TM gap above band 5 of a square photonic crystal of square rods, with plane group p4

Light in the plane of an infinite crystal obeys −∇²E = (2πν)² εE, for the field perpendicular to the plane, where ν is 1 over the vacuum wavelength. The cell is spanned by perpendicular vectors of length 1. With centres in fractional coordinates, ε = 12 in squares of side 0.16 (parallel to the axes) centred at (0.05, 1/4), (1/4, 0.95), (3/4, 0.05) and (0.95, 3/4); ε = 12 in a square of side 0.1 (parallel to the axes) centred at (1/2, 1/2); and ε = 1 elsewhere. Bound max ν₅(k) and min ν₆(k) over the Brillouin zone.

Bounds, including that on |k|, are rounded outwards (lower ones down, upper ones up). So are the percentages that bound gap/midgap, which come from the printed bounds on ν.

Wave vectors are listed in the reciprocal basis, so exp(2πi G·r) is periodic for integers G = (h, j), and |G|² = h² + j². The squares fill f = 4×0.16² ≈ 0.1024 and 0.1² ≈ 0.01000 of the cell. So ε has mean 2.236 and Fourier coefficients 11 × Σ f F S, where F is the product of sin x/x at x = π × side × each Cartesian component of G, and S is the mean of exp(−2πi G·r) over the centres. These are the first few, with each entry calculated from unrounded values:

G | G² | F | S | coefficient
(1, 0) | 1 | 0.958, 0.984 | 0.476, −1 | 0.405
(1, 1) | 2 | 0.919, 0.968 | 0, 1 | 0.106
(2, 0) | 4 | 0.840, 0.935 | −0.095, 1 | 0.013
(2, 1) | 5 | 0.805, 0.920 | −0.769, −1 | −0.799
(1, 2) | 5 | 0.805, 0.920 | −0.182, −1 | −0.266
(2, 2) | 8 | 0.705, 0.875 | −0.809, 1 | −0.547
(3, 0) | 9 | 0.662, 0.858 | 0.294, −1 | 0.125

Write [g] for a function's matrix in the kept plane waves. Ritz's method, with [ε], gives upper bounds. By Cauchy–Schwarz, multiplication by a positive g is at least the operator that is [1/g]⁻¹ on those waves and 0 on the rest. Apply that to g = c − ε, with a constant c > 12. The omitted waves then decouple and see ε = c. So replacing [ε] by c − [1/g]⁻¹ gives lower bounds, so long as each omitted wave has |k + G|² ≥ cν².

Symmetry and time reversal leave 1/4 of the zone, a triangle with corners Γ = (0, 0), M = (1/2, 1/2) and M′ = (1/2, −1/2). There |k| ≤ 0.708, so c = (least omitted |G| − 0.708)²/1.09², rounded down, serves up to ν = 1.09. Where a coarse search puts the edges:

waves | next G² | c | ν₅ at M | ν₆ at X = (1/2, 0) | time
13 | 5 | 1.96 | ≤ 0.791, no lower bound | ≤ 1.011, no lower bound | 4 ms
45 | 16 | 9.12 | ≤ 0.678, no lower bound | ≤ 0.980, no lower bound | 6 ms
137 | 45 | 30.3 | [0.643, 0.661] | [0.921, 0.950] | 45 ms
349 | 113 | 82.8 | [0.6561, 0.6593] | [0.9394, 0.9444] | 0.4 s

With 349 waves, the symmetry points and corners have:

k | vacuum ν² | ν₅ | ν₆
Γ | 0, 1 (×4), 2 (×4) | [0.621, 0.626] | [0.978, 0.985]
X = (1/2, 0) | 1/4 (×2), 5/4 (×4) | [0.644, 0.649] | [0.939, 0.945]
M | 1/2 (×4), 5/2 (×8) | [0.656, 0.660] | [1.010, 1.018]

The quadratic form is convex in k. So on a triangle, the top Ritz value in the centre's five lowest states is greatest at a corner, and bounds ν₅ from above. Five triangles give ν₅ ≤ 0.6915:

corners | its ν there
Γ, (1/4, 1/4), (1/2, 0) | 0.6639, 0.6621, 0.6781
Γ, (1/2, 0), (1/4, −1/4) | 0.6609, 0.6827, 0.6560
(1/4, −1/4), (1/2, −1/4), M′ | 0.6634, 0.6565, 0.6702
(1/4, −1/4), (1/2, 0), (1/2, −1/4) | 0.6622, 0.6717, 0.6552
(1/4, 1/4), M, (1/2, 0) | 0.6547, 0.6853, 0.6915

For ν₆, take the lower-bound form, replace it by its tangent in k at the centre, and add a large penalty, of rank five, on its own five lowest states there. The least eigenvalue is then at most ν₆², and concave in k, so it's least at a corner. Five triangles give ν₆ ≥ 0.9111:

corners | its ν there
Γ, (1/4, 1/4), (1/4, 0) | 0.9658, 0.9409, 0.9517
Γ, (1/2, 0), M′ | 0.9135, 0.9191, 0.9199
(1/4, 0), (1/4, 1/4), (1/2, 0) | 0.9549, 0.9523, 0.9153
(1/4, 1/4), (1/2, 1/4), (1/2, 0) | 0.9517, 0.9620, 0.9111
(1/4, 1/4), M, (1/2, 1/4) | 0.9432, 0.9992, 0.9594

Now bisect the worst cell repeatedly, each half keeping its parent's bound if that is better.

triangles | max ν₅ ≤ | min ν₆ ≥ | gap/midgap ≥ | time
1 + 1 | 0.7858 | 0.7836 | not proved | 0.1 s
5 + 5 | 0.6915 | 0.9111 | 27.4% | 0.7 s
20 + 20 | 0.6615 | 0.9364 | 34.4% | 2.9 s
80 + 80 | 0.6593 | 0.9394 | 35.0% | 13 s

So 0.6593 < ν < 0.9394 has no TM mode. Conversely ν₅ ≥ 0.6561 at M′ and ν₆ ≤ 0.9444 at X = (1/2, 0), which encloses both edges and limits the ratio to 36.1%. Before rounding, the cutoff's uncertainty in those two levels makes up nearly all of the enclosures' combined width. Those two Ritz states hold 89% and 44% of their electric energy where ε = 12.

TE modes fill this gap: band 4 runs from below 0.643 at M to above 0.942 at X = (1/2, 0) and band 5 runs from below 0.903 at Γ to above 1.089 at M.

With 145 waves and other sizes:

side | max ν₅ | min ν₆
0.13, 0.07 | [0.708, 0.749] | [0.996, 1.031]
0.15, 0.09 | [0.656, 0.686] | [0.938, 0.981]
0.17, 0.11 | [0.614, 0.639] | [0.872, 0.915]
0.19, 0.13 | [0.581, 0.601] | [0.804, 0.844]

Raising ε anywhere lowers every frequency, so 0.749 < ν < 0.804 stays free of TM modes even if each side errs independently by up to 0.03.